Klein–Gordon levels of a spinless particle in an inverse cube root, from both sides

In the continuum in three dimensions (ħ = c = 1, unit mass), (E − V)²ψ = (1 − ∇²)ψ with V = −0.2/r^(1/3). Bound the lowest positive E for ℓ = 0, ℓ = 1 and ℓ = 2. Errors are relative to the binding energy 1 − E.

Bounds are rounded outwards (lower ones down, upper ones up). Errors come from the printed numbers.

In each sector, and for any φ(r), completing a square gives 1 − ∇² ≥ M = 1 + φ′ + (2ℓ + 2)φ/r − φ². A solution needs (E − V)² ≥ M somewhere, and V ≤ 0, so E ≥ inf L with L = V + √M. From above, a trial energy E < 1 is at or above the level once ⟨(E − V)²⟩ ≥ 1 + ⟨p²⟩ in some state, so any reduced radial function u gives E ≤ ⟨V⟩ + √(1 + ⟨p²⟩ − ⟨V²⟩ + ⟨V⟩²). From a simple start, and with coefficients from convex optimization, each step adds the term that does best and can be rounded and proved in interval arithmetic, with near ties going to the shorter formula. A few of the others, picked by rank, are compared with it, using unrounded and uncertified optima. The tables give L at a few radii, the lower bound's error, and the time to round and prove it. Errors are measured from the middle of a validated node count's interval.

Take ℓ = 0.
1. With φ = 0.2, M = 0.4/r + 0.96 and L ≥ 0.9028, tightest at r ≈ 5.1.
2. Adding 1/(5 + r) removes 96% of the error. That gain would be 95% as large with e^(−0.2r) and 59% with e^(−0.05r). With φ = 0.288 − 1.083/(5 + r), M = 0.576/r + 0.917056 − 2.166/(r(5 + r)) + 0.623808/(5 + r) − 0.089889/(5 + r)² and L ≥ 0.90781, tightest at r ≈ 8.1.
3. Adding r/(4 + r²) removes 52% of the error. That gain would be 97% as large with e^(−0.2r) and 10% with 1/(10 + r). With φ = 0.2917 − 29/(24(5 + r)) + 0.045r/(4 + r²), M = 0.5834/r + 0.91491111 − 29/(12r(5 + r)) + 84593/(120000(5 + r)) + 0.135/(4 + r²) − 0.026253r/(4 + r²) − 145/(576(5 + r)²) + 0.10875r/((5 + r)(4 + r²)) − 0.092025r²/(4 + r²)² and L ≥ 0.90793, tightest at r ≈ 7.9.
4. Adding r e^(−0.1r) removes 64% of the error. That gain would be 99% as large with r/(100 + r²) and 23% with e^(−0.5r). With φ = 0.31 − 1.31/(5 + r) + 0.049r/(4 + r²) − 0.002792r e^(−0.1r), φ′ + 2φ/r = 0.62/r − 1.31(10 + r)/(r(5 + r)²) + 0.049(12 + r²)/(4 + r²)² + 0.0002792(r − 30)e^(−0.1r) and L ≥ 0.908002, tightest at r ≈ 3.6 and 11.
A node count gives 0.9080423 < E < 0.9080424.
step | L(1) | L(3.5) | L(6.6) | L(11) | L(20) | error | time
1 | 0.9662 | 0.9048 | 0.9036 | 0.9083 | 0.9163 | 5.7% | 20 ms
2 | 0.91064 | 0.90797 | 0.90785 | 0.90794 | 0.90934 | 0.25% | 80 ms
3 | 0.90803 | 0.90796 | 0.90795 | 0.90804 | 0.90921 | 0.12% | 0.2 s
4 | 0.908191 | 0.908003 | 0.908025 | 0.908002 | 0.908084 | 0.044% | 0.2 s
u = r e^(−0.19r) has ⟨p²⟩ = 0.0361, ⟨V⟩ ≈ −0.108979 and ⟨V²⟩ ≈ 0.012493, so the root is about 1.017587 and E ≤ 0.90861 (0.62%). u = r e^(−0.235√(r² + 16)) has ⟨p²⟩ ≈ 0.0375679, ⟨V⟩ ≈ −0.1102747 and ⟨V²⟩ ≈ 0.0126657, so the root is about 1.0183628 and E ≤ 0.908089 (0.051%). The Schrödinger level, near 0.908462 with its rest mass, is too high by about 0.46%.

Take ℓ = 1.
1. With φ = 0.17, M = 0.68/r + 0.9711 and L ≥ 0.9263, tightest at r ≈ 11.
2. Adding r/(10 + r) removes 97% of the error. That gain would be 96% as large with e^(−0.1r). With φ = 0.06 + 0.1937r/(10 + r), M = 0.24/r + 0.9964 + 0.9685/(10 + r) − 0.023244r/(10 + r) − 0.1937r/(10 + r)² − 0.03751969r²/(10 + r)² and L ≥ 0.928376, tightest at r ≈ 16.
3. Adding r/(400 + r²) removes 78% of the error. That gain would be 91% as large with r e^(−0.05r). With φ = 0.05895 + 0.213r/(10 + r) − 0.4255r/(400 + r²), φ′ + 4φ/r = 0.2358/r + 0.426(25 + 2r)/(10 + r)² − 0.4255(2000 + 3r²)/(400 + r²)² and L ≥ 0.928422, tightest at r ≈ 22.
A node count gives 0.9284349 < E < 0.9284350.
step | L(4) | L(8.4) | L(13) | L(20) | L(30) | error | time
1 | 0.9422 | 0.9273 | 0.9266 | 0.9289 | 0.9325 | 3.0% | 10 ms
2 | 0.928485 | 0.928439 | 0.928394 | 0.928421 | 0.928832 | 0.082% | 70 ms
3 | 0.928640 | 0.928422 | 0.928422 | 0.928422 | 0.928447 | 0.018% | 0.2 s
u = r² e^(−0.17r) has ⟨p²⟩ = 0.0289, ⟨V⟩ ≈ −0.085566 and ⟨V²⟩ ≈ 0.007519, so the root is about 1.014250 and E ≤ 0.92869 (0.36%). u = r² e^(−0.204√(r² + 64)) has ⟨p²⟩ ≈ 0.0291781, ⟨V⟩ ≈ −0.0859568 and ⟨V²⟩ ≈ 0.0075458, so the root is about 1.0144067 and E ≤ 0.928450 (0.021%).

Take ℓ = 2.
1. With φ = 0.16, M = 0.96/r + 0.9744 and L ≥ 0.9374, tightest at r ≈ 19.
2. Adding 1/(20 + r) removes 98% of the error. That gain would be 98% as large with e^(−0.05r). With φ = 0.246 − 3.582/(20 + r), M = 1.476/r + 0.939484 − 21.492/(r(20 + r)) + 1.762344/(20 + r) − 9.248724/(20 + r)² and L ≥ 0.93858, tightest at r ≈ 13 and 29.
3. Adding r e^(−0.5r) removes 65% of the error. That gain would be 87% as large with e^(−0.05r). With φ = 0.246 − 3.5897/(20 + r) − 0.0137r e^(−0.5r), M = 1.476/r + 0.939484 − 21.5382/(r(20 + r)) + 1.7661324/(20 + r) − 0.0959e^(−0.5r) + 0.0135904r e^(−0.5r) − 9.29624609/(20 + r)² − 0.09835778r e^(−0.5r)/(20 + r) − 0.00018769r²e^(−r) and L ≥ 0.9385929, tightest at r ≈ 14 and 28.
A node count gives 0.93859999 < E < 0.93860000.
step | L(8) | L(14) | L(21) | L(29) | L(40) | error | time
1 | 0.9461 | 0.9383 | 0.9375 | 0.9386 | 0.9407 | 2.0% | 10 ms
2 | 0.938837 | 0.938582 | 0.938592 | 0.938581 | 0.938632 | 0.033% | 80 ms
3 | 0.9386367 | 0.9385929 | 0.9385987 | 0.9385934 | 0.9386470 | 0.012% | 0.2 s
u = r³ e^(−0.16r) has ⟨p²⟩ = 16/625 = 0.0256, ⟨V⟩ ≈ −0.073916 and ⟨V²⟩ ≈ 0.005563, so the root is about 1.012670 and E ≤ 0.93876 (0.26%). u = r^3.76 e^(−0.197r) has ⟨p²⟩ ≈ 0.02494900, ⟨V⟩ ≈ −0.07374921 and ⟨V²⟩ ≈ 0.00551805, so the root is about 1.01235858 and E ≤ 0.9386094 (0.015%).

Without the node counts, the best bounds above put the steps from one of these levels to the next between 0.02033 and 0.02045, and between 0.010142 and 0.010188.